Vibrational levels v = 0 to 4 of ¹²³Sb¹⁵N

The ¹Σ⁺ state of ¹²³Sb¹⁵N, not rotating, is modelled in cm⁻¹ on the whole line by

H = −4.085 d²/dx² + V, V = 42640y² − 600y³ − 2700y⁴ − 600y⁵ + 5100y⁶, y = 1 − e⁻ˣ < 1.

Here x = 1.8(r − 1.856) for a bond length r in Å, and the reduced mass 13.369 u gives the kinetic coefficient K = 4.085. V was fitted to CCSD(T)/def2-TZVPP energies from 1.63 to 2.10 Å (rms error 2 cm⁻¹ about its unrounded minimum) and made to keep a single well outside that range; the rounded numbers define H.

Enclose the eigenvalues E₀ < … < E₄. Could a single Morse curve have these 5 levels? All claims are about this model, not about experiment.

Bounds, including derived ones and any figure marked "at least", are rounded outwards (lower ones down, upper ones up). Unless stated otherwise, widths and differences come from the printed numbers.

A lower bound on E₄ from a trial function needs one on E₅ first. The Morse curve M = 41900(y − 0.0005)² − 1 lies under V, since V − M ≈ 0.9895 + 41.9y + 740y² − 600y³ − 2700y⁴ − 600y⁵ + 5100y⁶ is never negative for y ≤ 1 (Sturm's theorem). Its levels, 827.0197(v + ½) − 4.085(v + ½)² − 1, are lower bounds by the min–max principle: E₀ ≥ 411.4, E₁ ≥ 1230.3, E₂ ≥ 2041.0, E₃ ≥ 2843.5, E₄ ≥ 3637.8 and E₅ ≥ 4424.0.

As trial functions take φ_v = exp(−(101.39 − v)x − 101.93e⁻ˣ) L_v^(202.78 − 2v)(203.86e⁻ˣ), with L a Laguerre polynomial. They are the eigenfunctions of a Morse curve close to 42442(y − 0.000392)², and their mean energies ε and variances σ² are rational. Kato's inequalities, ε − σ²/(β − ε) ≤ E_v ≤ ε + σ²/(ε − α) for E_(v−1) ≤ α < ε < β ≤ E_(v+1), pass each level's best bound so far to its neighbour. Going down, the first step is 3664.85864 − 20.078/(4424.0 − 3664.85864) for E₄. Going up from E₀ ≤ 416.1381, the first step is 1241.77421 + 8.043/825.63611 for E₁.

v | ε | σ² | lower | upper
0 | 416.13806 | 4.127 | 416.1330 | 416.1381
1 | 1241.77421 | 8.043 | 1241.7643 | 1241.7840
2 | 2058.39368 | 7.623 | 2058.3842 | 2058.4031
3 | 2866.06595 | 8.7059 | 2866.0550 | 2866.0768
4 | 3664.85864 | 20.078 | 3664.8321 | 3664.8838

Lehmann's method uses all functions at once: if (H − λ)(H − 4424.0) is negative on a j-dimensional space, at least j levels lie between λ and 4424.0, and as at most 5 lie below that, E_(5−j) > λ. Take exp(−(97.39 + k)x − 101.93e⁻ˣ) for k = 0, …, N − 1, which span φ₀ to φ₄ at N = 5. With Ritz values from above, the widths, in parts per million of the fundamental (825.6 cm⁻¹), are as follows. The first row is the table above, and the others are taken before rounding. Only the first row's time includes optimizing the exponents.

functions | E₀ | E₁ | E₂ | E₃ | E₄ | time
one each | 6.2 | 24 | 23 | 26 | 63 | 500 ms
N = 5 | 0.0017 | 0.011 | 1.9 | 5.4 | 29 | 7 ms
N = 9 | <0.001 | <0.001 | <0.001 | 0.019 | 0.85 | 9 ms
N = 13 | <0.001 | <0.001 | <0.001 | <0.001 | <0.001 | 10 ms

Combining the same 5 functions divides the width by 3600 for E₀, and by 2.2 for E₄. For v = 2, ε is provably below E_v (by 0.0012), so the mean alone would have been a false upper bound. The best of these enclosures for ¹²³Sb¹⁵N, rounded outwards, are:

v | E_v | E_v − 2E_(v−1) + E_(v−2)
0 | [416.13367, 416.13368] | –
1 | [1241.77387, 1241.77388] | –
2 | [2058.39488, 2058.39489] | [−9.01921, −9.01917]
3 | [2866.06383, 2866.06384] | [−8.95208, −8.95204]
4 | [3664.84671, 3664.84672] | [−8.88609, −8.88605]

A Morse spectrum has equal second differences, so these levels are not one. Extrapolating it from the lowest three gives 6E₂ − 8E₁ + 3E₀ for v = 4. That lies in [3664.57925, 3664.57942], and is too low by at least 0.26 cm⁻¹.

Gaps and ratios use the printed bounds unless stated. Intermediate decimals and uncertified values are each rounded from full precision.